Stability against breakup of α α π⁻ π⁻ π⁻

Five point charges move in continuous three-dimensional space, with H = Σ pᵢ²/2mᵢ + Σᵢ<ⱼ qᵢqⱼ/rᵢⱼ and ħ = 1. Particles 1 to 5 are α, α, π⁻, π⁻, π⁻, with charges +2, +2, −1, −1, −1 and masses 35.28, 35.28, 1.321, 1.321, 1.321 in muon masses, so that energies are in muonic hartree. Only Coulomb forces act, and nothing decays. E is the bottom of the spectrum, at zero total momentum. No exclusion principle is imposed, as if identical particles were bosons or all had different internal states. Labels such as 13 name groups of particles. Is there a bound state, and by how much?

All bounds are rounded outwards (lower ones down, upper ones up), with T and the required −V rounded up. Percentages come from the printed numbers and, except the first trial function's, are rounded down.

By the HVZ theorem the continuum starts at the lowest breakup into two fragments. A trial energy proves binding only against lower bounds on those. A fragment with no attraction counts as 0, and a pair with attraction −g/r and ν = 1/mᵢ + 1/mⱼ has −g²/(2ν). Triples are bounded below by a verified local energy (Barta) or by their pairs, and quadruples by a splitting into triples. Upper bounds come from Gaussians or from their own breakups. Rounded outwards:
13 (α π⁻), 14, 15, 23, 24, 25: g = 2, ν = 1/35.28 + 1/1.321, energy [−2.5467, −2.5466]
123 (α α π⁻), 124, 125: [−2.5508, −2.5466], not shown to be below its pair 13
134 (α π⁻ π⁻), 135, 145, 234, 235, 245: [−3.7003, −3.6908], at least 44% below its pair 13
1234 (α α π⁻ π⁻), 1235, 1245: [−5.4232, −5.0932]
1345 (α π⁻ π⁻ π⁻), 2345: [−4.0305, −3.8725]

The breakups, up to symmetry, are:
fragments | their charges | energy
134 + 25 | 0, +1 | [−6.2470, −6.2374]
1234 + 5 | +2, −1 | [−5.4232, −5.0932]
1345 + 2 | −1, +2 | [−4.0305, −3.8725]
123 + 45 | +3, −2 | [−2.5508, −2.5466]
345 + 12 | −3, +4 | 0
The lowest is 134 + 25.

A first trial function is exp(−Σ aᵢⱼrᵢⱼ²), with a₁₃ = a₁₄ = a₁₅ = a₂₃ = a₂₄ = a₂₅ = 0.59 and the rest zero. Its kinetic energy is (3/2)Σaν ≈ (3/2)(6 × 0.59 × 0.7853) ≈ 4.17. Each ⟨1/r⟩ is √(8/(πΩ)), where Ω is the pair's resistance in a network of conductances aᵢⱼ: Ω₁₂ = 1.130, Ω₁₃ = Ω₁₄ = Ω₁₅ = Ω₂₃ = Ω₂₄ = Ω₂₅ = 1.130, Ω₃₄ = Ω₃₅ = Ω₄₅ = 1.695. The potential energy is 4 × 1.501 − 12 × 1.501 + 3 × 1.226 ≈ −8.33. The total, about −4.16, is 33% short of −6.2470.

Sums of such Gaussians, symmetrized and with every aᵢⱼ locally optimized as a random search adds terms, under a growing cap on their widths, give in ball arithmetic the upper bounds U. Margins are relative, and rounded down.
Gaussians | U | margin below −6.2470 | below −6.2374 (no proof) | seconds
1 | −5.87 | −6.04% | −5.90% | 0.09
4 | −6.76 | 8.21% | 8.37% | 0.8
12 | −6.93 | 10.9% | 11.1% | 2.5
35 | −6.9704 | 11.5% | 11.7% | 5.5
100 | −6.9765 | 11.6% | 11.8% | 17
300 | −6.9771 | 11.6% | 11.8% | 97

U first passes −6.2470 with four Gaussians. The system is bound, by at least 0.730. A separate splitting of H into triples gives E ≥ −9.810, so the binding energy is at most 3.58.

In the last trial state (⟨1/r⟩ is rounded so as to raise the energy, and ⟨r⟩ is uncertified):
pairs | qᵢqⱼ | ⟨1/r⟩ | ⟨r⟩ | ⟨r⟩ of the pair alone
12 | +4 | 1.1954 | 0.898 | –
13, 14, 15, 23, 24, 25 | −2 | 1.8798 | 0.791 | 0.589
34, 35, 45 | +1 | 1.2741 | 1.03 | –
Its potential energy is thus V ≤ −13.953, and its kinetic energy is found to be T ≤ 6.3360/m₁ + 6.3360/m₂ + 2.9142/m₃ + 2.9142/m₄ + 2.9142/m₅. For other masses the same state, best dilated, gives E ≤ −V²/(4T). That proves binding if it's below each breakup whose fragments don't have opposite charges, since a 1/r tail binds any that do. For a fragment of three or more, lighter particles keep the lower bound, and ones f times as heavy at worst multiply it by f. For example:
change | T | E ≤ | those breakups ≥ | verdict
m₁ × 0.8 | 7.0223 | −6.930 | −6.247 (134 + 25) | bound
m₁ × 1.25 | 6.9415 | −7.011 | −7.173 (134 + 25) | undecided
m₃ × 0.8 | 7.5289 | −6.464 | −6.247 (134 + 25) | bound
m₃ × 1.25 | 6.5362 | −7.446 | −7.173 (134 + 25) | bound
m₁ and m₂ × 0.8 | 7.0672 | −6.886 | −6.225 (13 + 245) | bound
m₁ and m₂ × 1.25 | 6.9056 | −7.048 | −7.191 (13 + 245) | undecided
m₃, m₄ and m₅ × 0.8 | 8.6319 | −5.638 | −5.753 (13 + 245) | undecided
m₃, m₄ and m₅ × 1.25 | 5.6538 | −8.608 | −7.781 (13 + 245) | bound
At the original masses it's enough that −V ≥ 13.205 > √(4 × 6.9774 × 6.2470). The repulsions add up to at most 8.604 and can only raise thresholds, so they could all be 8.6% stronger.